Frustrating spins 1/2 on a 12-site fragment of the face-centred cubic lattice

All 12 sites have spin s = 1/2. H = Σ J Sᵢ·Sⱼ over 23 bonds:
J = 2 on 1–6, 2–7, 3–6, 3–10, 5–7, 5–11, 6–12, 7–12, 8–10, 9–11, 10–12, 11–12
J = 1 on 4–12
J = x on 1–3, 2–5, 3–8, 4–6, 4–7, 4–10, 4–11, 5–9, 6–10, 7–11
As x rises from 0, bound the first point x* at which the ground state's total spin changes.

Bounds are rounded outwards (lower ones down, upper ones up), and the intercepts and slopes of the states' lines are rounded up. Percentages come from the printed bounds.

Write H = A + xB. For x ≤ 0, Lieb–Mattis applies to the sublattices {1,2,3,5,8,9,12} and {4,6,7,10,11}, of spins 7×1/2 = 7/2 and 5×1/2 = 5/2, so S = 1. Let E be the lowest energy with S = 1, and F that of the other 6 sectors. Certified diagonalization (<0.1 s) gives, at x = 0:
S | multiplets | energy ≥ | slope ⟨B⟩ ≤
0 | 132 | −9.449 | 1.915
1 | 297 | −9.822 | 2.063
2 | 275 | −9.358 | 1.009
3 | 154 | −6.936 | 1.519
4 | 54 | −3.762 | 1.919
The 2 sectors left out have energy ≥ 0.093.

Split B into solvable pieces, with S(…) summing spins:
  S₃·S(1,8) ≥ −(1/2)×(1 + 1) = −1; likewise S₅·S(2,9)
  0.5 S(4,6,10)² ≥ 0.5×(1/2)×(3/2) = 0.375; likewise S(4,7,11)²
Subtract the squares' s(s+1) terms, 3×0.75 = 2.25. So B ≥ −2×1 + 2×0.375 − 2.25 = −3.5. By Weyl, F ≥ −9.449 − 3.5x while E's state at x = 0 gives E ≤ −9.821 + 2.063x, so x* ≥ 0.372/5.563 ≥ 0.0668.

E and F are concave, so they lie above their chords and below their states' lines ⟨A⟩ + x⟨B⟩. The spin holds while one of E's lines is under F's chords, and has changed once one of F's lines is under E's chords. A coarse scan first finds the spin changed at x = 0.5, so start there.
x = 0.5: E ≥ −8.833 with line −9.769 + 1.876x, and F ≥ −8.99 (S = 2) with line −9.236 + 0.494x.
  −9.769 + 1.876x minus F's chord is −0.32 at 0 and 0.159 at 0.5, so x* ≥ 0.5×0.32/0.479 ≥ 0.334.
  −9.236 + 0.494x minus E's chord is 0.586 at 0 and −0.156 at 0.5, so x* ≤ 0.5×0.586/0.742 ≤ 0.395.
x = 0.35: E ≥ −9.119 with line −9.799 + 1.946x, and F ≥ −9.074 (S = 2) with line −9.293 + 0.627x.
  [0, 0.35] is safe: at worst, at 0.35, −9.117 < −9.074.
  −9.799 + 1.946x minus F's chord is −0.0439 at 0.35 and 0.164 at 0.5, so x* ≥ 0.35 + 0.15×0.0439/0.2079 ≥ 0.3816.
  −9.293 + 0.627x minus E's chord is 0.04545 at 0.35 and −0.1465 at 0.5, so x* ≤ 0.35 + 0.15×0.04545/0.19195 ≤ 0.3856.
x = 0.387: E ≥ −9.0472 with line −9.7937 + 1.9294x, and F ≥ −9.0512 (S = 2) with line −9.2802 + 0.5922x.
  −9.7937 + 1.9294x minus F's chord is −0.04441 at 0.35 and 0.0041778 at 0.387, so x* ≥ 0.35 + 0.037×0.04441/0.0485878 ≥ 0.3838.
  −9.2802 + 0.5922x minus E's chord is 0.04607 at 0.35 and −0.0038186 at 0.387, so x* ≤ 0.35 + 0.037×0.04607/0.0498886 ≤ 0.3842.

So 0.3838 ≤ x* ≤ 0.3842. The width is 0.10% of the lower end, and Weyl's bound reached 17% of that end. To first order in x, S = 2 would cross at (−9.358 + 9.822)/(2.063 − 1.009) ≈ 0.440. Classical spins start to cant near 0.222. Further diagonalization finds a ground state with S = 2 at x = 0.385, 0.5 and 1; S = 0 at x = 1.5, 2, 3, 5 and 10.